Pairing of 6 active electrons in levels of a ring: quasi-spin bounds

Above one frozen level, the model keeps three levels (m=±1, m=±2, m=±3) at ε = 0, 3, 8 (in model units), with room for Ω = 2, 2, 2 time-reversed pairs. All 6 electrons are paired (seniority 0). With p_j pairs in level j, and S₊ = Σ S_j₊ creating a pair in any state,
H = 6 p₂ + 16 p₃ − G S₊S₋, G = 2.
Bound the lowest energy E in this sector.

Bounds are rounded outwards (lower ones down, upper ones up), and the terms that go into them to the safe side. Gaps come from the printed numbers, unless stated otherwise.

The levels are quasi-spins 1, 1, 1, with S_j₊S_j₋ = p_j(Ω_j − p_j + 1). The Fermi sea p = (2, 1, 0) gives E ≤ 6 − 2·(2·1 + 1·2) = −2. The total quasi-spin is ≤ 3, so its Casimir gives S₊S₋ ≤ 3·4 = 12 and E ≥ 6 − 2·12 = −18. The state φ that attains 12 fills each level to 1/2, and has energy (1/2)·44 − 24 ≤ −2.00.

Pair vibrations (RPA). Close the lowest level, with two pairs and energy 0. Let b = S_j₋/√Ω_j above and S_j₊/√Ω_j below. Then b†b is at most the number of excitations and [b, b†] ≤ 1, so Bogoliubov's sum of squares for true bosons, if stable, still bounds H from below. Give the bosons the coupling 0.57, and bound the other 1.43 of G by the Casimir. The modes solve
2/z + 2/(6 − z) + 2/(16 − z) = 1/0.57.
At z = 4.195 the left side is at most 0.47676 + 1.10804 + 0.16942 < 1/0.57, so this chemical potential is stable, and the root below that is ≤ 1.749. Its shift from the closed level gives the zero-point energy, and the extra pair counts at the chemical potential, so E ≥ 0 + 4.195 − (1.749 − 0) − 1.43·12 ≥ −14.72.

Schur complement. The state φ draws 3 of 6 places without replacement, so its energy variance is (3·3/5)·[584/6 − (44/6)²] ≤ 78.4. Orthogonal to φ the quasi-spin is ≤ 2, so S₊S₋ ≤ 2·3 and H ≥ 6 − 2·6 = −6. The lower root of (−2 − E)(−6 − E) = 78.4 gives E ≥ −13.08.

Two-level pieces. Write H as a sum of two pieces, each with one step of the spectrum and a share of G, so that E is at least the sum of their minima. With q pairs above level k, a piece is tridiagonal in q, for two quasi-spins that Perron–Frobenius makes maximal.
k | piece | quasi-spins | q | lowest ≥
1 | 6 q − 0.76 S₊S₋ | 1, 2 | 1 to 3 | 0.125
2 | 10 q − 1.24 S₊S₋ | 2, 1 | 0 to 2 | −9.541
Piece 1 has diagonal (1.44, 5.92, 13.44) and off-diagonal −0.76·(√12, √12). Shifted by −0.125, its pivots are 1.32, 0.524, 0.091 > 0.
Piece 2 has diagonal (−7.44, 0.08, 12.56) and off-diagonal −1.24·(√12, √12). Shifted by 9.541, its pivots are 2.10, 0.839, 0.11 > 0.
Summing both, E ≥ −9.42.

Barta. No off-diagonal element of H is positive, so E is at least the least local energy Hψ/ψ of any ψ > 0. With the amplitude Π x_j^p_j on each placement of the 3 pairs, Hψ/ψ = Σ 2ε_j p_j − G[3 + (Σ p_j/x_j)(Σ (Ω_j − p_j) x_j)]. For x = 1, 0.57, 0.32, the five lowest of the 7 fillings p and the highest are
(0, 1, 2): 38 − 2·(3 + 8.005·2.57) ≥ −9.15
(2, 1, 0): 6 − 2·(3 + 3.755·1.21) ≥ −9.09
(1, 2, 0): 12 − 2·(3 + 4.509·1.64) ≥ −8.79
(0, 2, 1): 28 − 2·(3 + 6.634·2.32) ≥ −8.79
(1, 1, 1): 22 − 2·(3 + 5.88·1.89) ≥ −6.23
(2, 0, 1): 16 − 2·(3 + 5.125·1.46) ≥ −4.97
So E ≥ −9.15.

The projected BCS state (S₁₊ + 0.6 S₂₊ + 0.27 S₃₊)³|0⟩/3! has a squared norm of about 1.37, the t³ coefficient of (1 + t)² (1 + 0.36 t)² (1 + 0.0729 t)². It has ⟨p⟩ ≈ 1.62, 1.09, 0.295 and, from unrounded values, Σ 2ε_j⟨p_j⟩ ≤ 11.2525 and ⟨S₊S₋⟩ ≥ 9.61517, so E ≤ 11.2525 − 2·9.61517 ≤ −7.977. Barta's least and greatest local energies Hψ/ψ for a converged ψ > 0 (7 components, 8 ms) give −8.003 ≤ E ≤ −8.002, with ⟨p⟩ ≈ 1.63, 1.09, 0.287. That upper bound is a gain of 6.002 on the sea, of which this projected state misses 0.42%.

The column G = 2 gives the gap from each lower bound above to −8.002, as a share of that gain. The other two use their own gains, and retuned, unrounded bounds.
method | G = 0.5 | G = 2 | G = 8 | time
Casimir | 1004% | 167% | 29% | <1 ms
bosons | 133% | 112% | 22% | 40 ms
Schur | 1414% | 85% | 1.3% | <1 ms
two-level pieces | 231% | 24% | 1.0% | 6 ms
Barta | 98% | 19% | 1.1% | 10 ms